The equation of state of the t–J model on a chain with triangles, pentagons and four sites per cell

Spin-½ electrons move on an infinite one-dimensional lattice with sites A, B, C and D in each cell, and the operators c are projected so that no site is doubly occupied. Each cell's bonds, with the far end's cell offset in brackets, are of five types:
  α: A–C
  β: A–D
  γ: B–D, D–B(1)
  δ: C–D
  ζ: A–A(1)
Coordination numbers are 4 for A and D, and 2 for B and C.

  H = Σ_bonds [−t T_ij + J(S_i·S_j − (1/4) n_i n_j)],

with T_ij = Σ_σ (c†_iσ c_jσ + h.c.), n_i = n_i↑ + n_i↓ and S_i the spin at i. Here t = 1 and J = 1. Let e(n) be the ground-state energy per site at n electrons per site. What do bounds on it prove about the chemical potential, the charge gap at n = 3/4 and phase separation?

Bounds are rounded outwards (lower ones down, upper ones up), the lines' intercepts down and trial values Φ up. Percentages come from the printed numbers.

Lower bounds come from Anderson's argument. In a symmetry-averaged state equivalent terms have equal means, so one cell of H − μ Σ n_i has the same mean as any cluster operator h with the same total coefficient for each type of term. That mean is at least the lowest level of h over all particle numbers. The coefficients are optimized on the sites A0 C0 D0 A1 B1, and then on A0 B0 C0 D0 A1 B1 C1 D1 B2, there with T_ij and S_i·S_j allowed on further pairs, in 1 s a point. Sites are named by position, so B1 is site B of cell 1. Upper bounds are from matrix-product states of bond dimension up to 56. The gap between the two is given relative to the energy that the upper bound gains over uncorrelated sites, filled at random.

At n = 3/4, with sites numbered from 1 as listed, the coefficients on five sites, at μ = 0.21, round to
  h = −T_12 − T_13 − 2 T_35 − T_23 − T_14 + S_1·S_2 + S_1·S_3 + 2 S_3·S_5 + S_2·S_3 + S_1·S_4 − 0.25 n_1 n_2 − 0.25 n_1 n_3 − 0.5 n_3 n_5 − 0.25 n_2 n_3 − 0.25 n_1 n_4 − 0.28 n_1 + 0.07 n_4 − 0.21 n_5 − 0.21 n_2 − 0.21 n_3.
With 0, 1, 2, … electrons the lowest levels are about 0.00, −2.96, −4.97, −5.441, −5.442, −4.90. The proved minimum gives e ≥ [−5.4420 + 0.21 × 3]/4 = −1.203.

The table's other lower bounds, including all those on 9 sites, come from separate certificates that are not shown. Unless stated otherwise, what follows uses the better lower bound in each row. Each certificate holds at every density, as a line of slope μ below e(n).
n | lower bound, 5 sites | lower bound, 9 sites | upper bound | uncorrelated sites | gap | the better bound's line
1/8 | −0.410 | −0.407 | −0.381 | −0.006 | 6.9% | −0.066 − 2.728n
1/4 | −0.760 | −0.730 | −0.671 | −0.023 | 9.1% | −0.356 − 1.498n
3/8 | −1.059 | −0.893 | −0.856 | −0.053 | 4.6% | −0.487 − 1.085n
1/2 | −1.180 | −1.015 | −0.980 | −0.094 | 4.0% | −0.721 − 0.589n
5/8 | −1.228 | −1.072 | −1.027 | −0.146 | 5.1% | −0.841 − 0.37n
3/4 | −1.203 | −1.086 | −1.034 | −0.211 | 6.3% | −1.314 + 0.304n
7/8 | −1.132 | −1.005 | −0.953 | −0.287 | 7.8% | −1.678 + 0.769n
Exactly, e(0) = 0.

Since e is convex, its slopes on either side of n lie between those of any chords to a lower and a higher density. The best chords give:
  n = 1/8: μ ≥ (−0.407 − 0)/0.125 ≥ −3.26 and μ ≤ (−0.671 + 0.407)/0.125 ≤ −2.11
  n = 1/4: μ ≥ (−0.730 + 0.381)/0.125 ≥ −2.80 and μ ≤ (−0.856 + 0.730)/0.125 ≤ −1.00
  n = 3/8: μ ≥ (−0.893 + 0.671)/0.125 ≥ −1.78 and μ ≤ (−0.980 + 0.893)/0.125 ≤ −0.69
  n = 1/2: μ ≥ (−1.015 + 0.856)/0.125 ≥ −1.28 and μ ≤ (−1.027 + 1.015)/0.125 ≤ −0.09
  n = 5/8: μ ≥ (−1.072 + 0.980)/0.125 ≥ −0.74 and μ ≤ (−1.034 + 1.072)/0.125 ≤ 0.31
  n = 3/4: μ ≥ (−1.086 + 0.980)/0.25 ≥ −0.43 and μ ≤ (−0.953 + 1.086)/0.125 ≤ 1.07
  n = 7/8: μ ≥ (−1.005 + 1.034)/0.125 ≥ 0.23
The charge gap at n = 3/4, the jump of the slope, is at most 1.07 + 0.43 = 1.5. Chords cannot show that it is positive.

If two densities coexist, e is linear between them. That rules out these pairs, and any that enclose them:
  0 and 1/4: mixed with weights 1/2 and 1/2, they have energy at least −0.365, but e(1/8) ≤ −0.381;
  1/8 and 3/8: mixed with weights 1/2 and 1/2, they have energy at least −0.650, but e(1/4) ≤ −0.671;
  1/4 and 5/8: mixed with weights 1/3 and 2/3, they have energy at least −0.958, but e(1/2) ≤ −0.980;
  3/8 and 3/4: mixed with weights 2/3 and 1/3, they have energy at least −0.958, but e(1/2) ≤ −0.980;
  1/2 and 7/8: mixed with weights 1/3 and 2/3, they have energy at least −1.009, but e(3/4) ≤ −1.034.

At a given μ the density minimizes e − μn. A line a + sn and a trial value Φ of e − μn then require a + (s − μ)n ≤ Φ.
  At μ = −2 the state with n = 1/4 reaches −0.171, so n ≥ (−0.171 + 0.066)/(−2.728 + 2) ≥ 0.14 and n ≤ (−0.171 + 0.487)/(−1.085 + 2) ≤ 0.35.
  At μ = −1.3 the state with n = 3/8 reaches −0.368, so n ≥ (−0.368 + 0.066)/(−2.728 + 1.3) ≥ 0.21 and n ≤ (−0.368 + 0.721)/(−0.589 + 1.3) ≤ 0.50.
  At μ = −0.6 the state with n = 1/2 reaches −0.680, so n ≥ (−0.680 + 0.487)/(−1.085 + 0.6) ≥ 0.39 and n ≤ (−0.680 + 0.841)/(−0.37 + 0.6) ≤ 0.70.
  At μ = 0.1 the state with n = 3/4 reaches −1.109, so n ≥ (−1.109 + 0.841)/(−0.37 − 0.1) ≥ 0.57 and n ≤ (−1.109 + 1.678)/(0.769 − 0.1) ≤ 0.86.